Weighted clusters for the spin-1/2 XY model on the square-hexagon-dodecagon lattice with the short diagonals of its dodecagons, J = (1, 1, 1, 1), Δ = 0

Spins 1/2 sit on the infinite square-hexagon-dodecagon lattice with the short diagonals of its dodecagons. Its 2D cell has twelve sites (A1 to A12), and A9(1,0) is A9 shifted by (1,0) cells. Each cell's 30 bonds form four symmetry classes:
class 1, J₁ = 1: A1–A9(1,0), A2–A12(1,0), A3–A11(1,−1), A4–A10(0,1), A5–A6(−1,1), A7–A8(0,−1) (making dimers)
class 2, J₂ = 1: A1–A2, A3–A6, A4–A8, A5–A11, A7–A10, A9–A12 (making dimers)
class 3, J₃ = 1: A1–A3, A2–A8, A4–A11, A5–A12, A6–A7, A9–A10 (making dimers)
class 4, J₄ = 1: A1–A6, A1–A8, A2–A3, A2–A4, A3–A7, A4–A5, A5–A9, A6–A10, A7–A9, A8–A11, A10–A12, A11–A12 (short diagonals, making hexagons)
H = Σ J (SˣᵢSˣⱼ + SʸᵢSʸⱼ + Δ SᶻᵢSᶻⱼ) counts each bond once, with Δ = 0 and ħ = 1. Bound the ground-state energy per site, e.

Bounds are rounded outwards (lower ones down, upper ones up). Gaps and percentages come from the printed numbers.

Let t₁, t₂, t₃, t₄ be the means of ⟨SˣSˣ + SʸSʸ⟩ over each class and z₁, z₂, z₃, z₄ those of ⟨SᶻSᶻ⟩ over each class. Then e = 0.5 t₁ + 0.5 t₂ + 0.5 t₃ + t₄. One bond splits by its total Sᶻ, with levels −0.5, 0.5, 0. Term by term, e ≥ −(5/2) × 0.5 = −1.2500.

Any state bounds e from above. These repeat a unit along the given cell vectors, perhaps with commuting or disjoint gates on top, so that interval arithmetic can evaluate them on the infinite lattice.
optimized unit | repeated by | e ≤
twelve unentangled spins | (1,0) (0,1) | −0.3415
twelve spins with 30 commuting gates exp(−iθSᶻSᶻ), one a bond, in local axes | (1,0) (0,1) | −0.3737
one 12-site cluster | (1,0) (0,1) | −0.3650
one 12-site cluster joined by three 4-site gates | (1,0) (0,1) | −0.3867

For Anderson's cluster bound, spread one cell's total couplings, 6 for t₁, 6 for t₂, 6 for t₃, 12 for t₄, 0 for z₁, 0 for z₂, 0 for z₃ and 0 for z₄, over the matching terms in a cluster, to make an operator W. Averaged over its symmetry copies, ⟨W⟩ = 12e in the ground state, so e ≥ λ/12 for its lowest eigenvalue λ. The weights can be tuned, and other terms added with weights that cancel over equivalent places, since neither changes that average. These are six of 50 clusters tried with tuned weights, each the best trade-off of bound and simplicity in its size range, except V, picked as a weaker contrast:
I, A1 with its five neighbours: A1, A3, A2, A9(1,0), A8, A6
II, A1 with its five neighbours and two further sites: A1, A3, A2, A9(1,0), A8, A6, A12(1,0), A5(1,0)
III, a class-4 bond with its seven neighbours and one further site: A1, A6, A3, A7, A2, A5(1,−1), A9(1,0), A10, A8, A12(1,0)
IV, a class-4 bond with its seven neighbours and three further sites: A1, A6, A3, A7, A2, A5(1,−1), A9(1,0), A10, A8, A12(1,0), A10(1,0), A4(1,−1)
V, a hexagon with six of its twelve neighbours: A1, A3, A11(1,−1), A4(1,−1), A10(1,0), A9(1,0), A2, A6, A7(1,0), A12(1,0), A5(1,−1), A8(1,−1)
VI, a hexagon with eight of its 14 neighbours: A1, A8, A7(0,1), A6(0,1), A5(1,0), A9(1,0), A2, A12(1,0), A4, A11(1,0), A3(0,1), A10(0,1), A3, A10(1,0)

The table has certified lower bounds on e, with the number of free weights in brackets. The gap is from a row's best bound to the best trial state's energy, relative to that energy's magnitude, 0.3867.
cluster | sites | bonds by class | equal weights | tuned weights | added pair terms | added four-site terms | gap | seconds
I | 6 | 1+2+2+3 | −0.5671 | −0.5116 (8) | none free | −0.5115 (12) | 32% | 0.2
II | 8 | 2+3+3+4 | −0.5385 | −0.4980 (16) | −0.4945 (26) | not run | 28% | 0.4
III | 10 | 3+4+3+5 | −0.5317 | −0.4869 (22) | −0.4834 (48) | not run | 25% | 2
IV | 12 | 4+4+4+7 | −0.5195 | −0.4792 (30) | −0.4672 (80) | not run | 21% | 16
V | 12 | 6+6+3+6 | −0.5361 | −0.5355 (2) | none free | not run | 38% | 0.7
VI | 14 | 6+6+5+8 | −0.5095 | −0.4746 (20) | −0.4647 (56) | not run | 20% | 27
On VI, tuned weights close 28% of the gap from −0.5095 and added pair terms 8.1%. The 10 sites of III beat the 12 of V by 0.0521.

Number the sites of I from 1 to 6. Each row's terms share its weight evenly.
for | terms | equal weight | mean in a ground state of that W | tuned weight
t₁ | 1–4 | 6 | −0.349 | 6
t₂ | 1–3 | 3 | −0.004 | 3.76
t₂ | 2–6 | 3 | −0.035 | 2.24
t₃ | 1–2 | 3 | −0.004 | 3.76
t₃ | 3–5 | 3 | −0.035 | 2.24
t₄ | 1–5 | 4 | −0.314 | 4.29
t₄ | 1–6 | 4 | −0.314 | 4.29
t₄ | 2–3 | 4 | −0.489 | 3.42
z₁ | 1–4 | 0 | −0.099 | 0
z₂ | 1–3 | 0 | −0.004 | 0.22
z₂ | 2–6 | 0 | −0.020 | −0.22
z₃ | 1–2 | 0 | −0.004 | 0.22
z₃ | 3–5 | 0 | −0.020 | −0.22
z₄ | 1–5 | 0 | −0.071 | 1.58
z₄ | 1–6 | 0 | −0.071 | 1.58
z₄ | 2–3 | 0 | −0.241 | −3.16
Equal weights let t₄ be −0.489 on 2–3 but −0.314 on the equivalent 1–5. Tuning gives these two terms the weights 3.4 and 4.3, and both means become −0.323 in a mixture of the tuned W's lowest states. For total Sᶻ = 0, 1, 2, 3, W's lowest levels are −6.1398, −6.1375, −5.6765, 0.0000. With these rounded weights, interval Cholesky factorization proves W ≥ −6.1398, so e ≥ −0.5117. The table's −0.5116 comes from a separate certificate, with the weights tuned to seven decimals.

The best lower bound is the table's entry for VI with added pair terms, whose certificate isn't printed. So −0.4647 ≤ e ≤ −0.3867, which is 0.0452 to 0.1232 below the unentangled state's −0.3415. Diagonalizing 12 sites with periods (1,0) (0,1) gives an uncertified −0.4625.
uncertified mean | optimum of cluster VI | best trial state | difference × coefficient in e
t₁ | −0.2824 | −0.2882 | −0.0029
t₂ | 0.0980 | −0.2974 | −0.1977
t₃ | −0.1780 | 0.0424 | 0.1102
t₄ | −0.2834 | −0.1151 | 0.1683
z₁ | −0.0719 | −0.0790 | 0.0000
z₂ | 0.0101 | −0.0826 | 0.0000
z₃ | −0.0367 | 0.0011 | 0.0000
z₄ | −0.0686 | −0.0258 | 0.0000
The last column adds up to 0.0779, which differs from cluster VI's gap of 0.0780 owing to rounding.

Retuning cluster IV, without added terms, at other values of Δ gives these bounds, beside some of its uncertified means:
Δ | e ≥ | z₁ | z₂ | z₃ | z₄
−0.6 | −0.4198 | −0.06 | 0.04 | −0.01 | −0.03
−0.4 | −0.4343 | −0.06 | 0.02 | −0.03 | −0.06
−0.2 | −0.4548 | −0.07 | 0.01 | −0.03 | −0.07
0.2 | −0.5071 | −0.09 | −0.01 | −0.04 | −0.08
0.4 | −0.5385 | −0.10 | −0.01 | −0.04 | −0.09
0.8 | −0.6118 | −0.12 | −0.02 | −0.04 | −0.11
Used as a trial state at another Δ, the original ground state has energy e + (0.5 z₁ + 0.5 z₂ + 0.5 z₃ + z₄)(Δ), which can't be below that row's bound. Since e ≤ −0.3867, Δ = 0.8 gives 0.5 z₁ + 0.5 z₂ + 0.5 z₃ + z₄ ≥ (−0.6118 + 0.3867)/0.8 ≥ −0.282 and Δ = −0.6 gives 0.5 z₁ + 0.5 z₂ + 0.5 z₃ + z₄ ≤ (−0.4198 + 0.3867)/(−0.6) ≤ 0.056.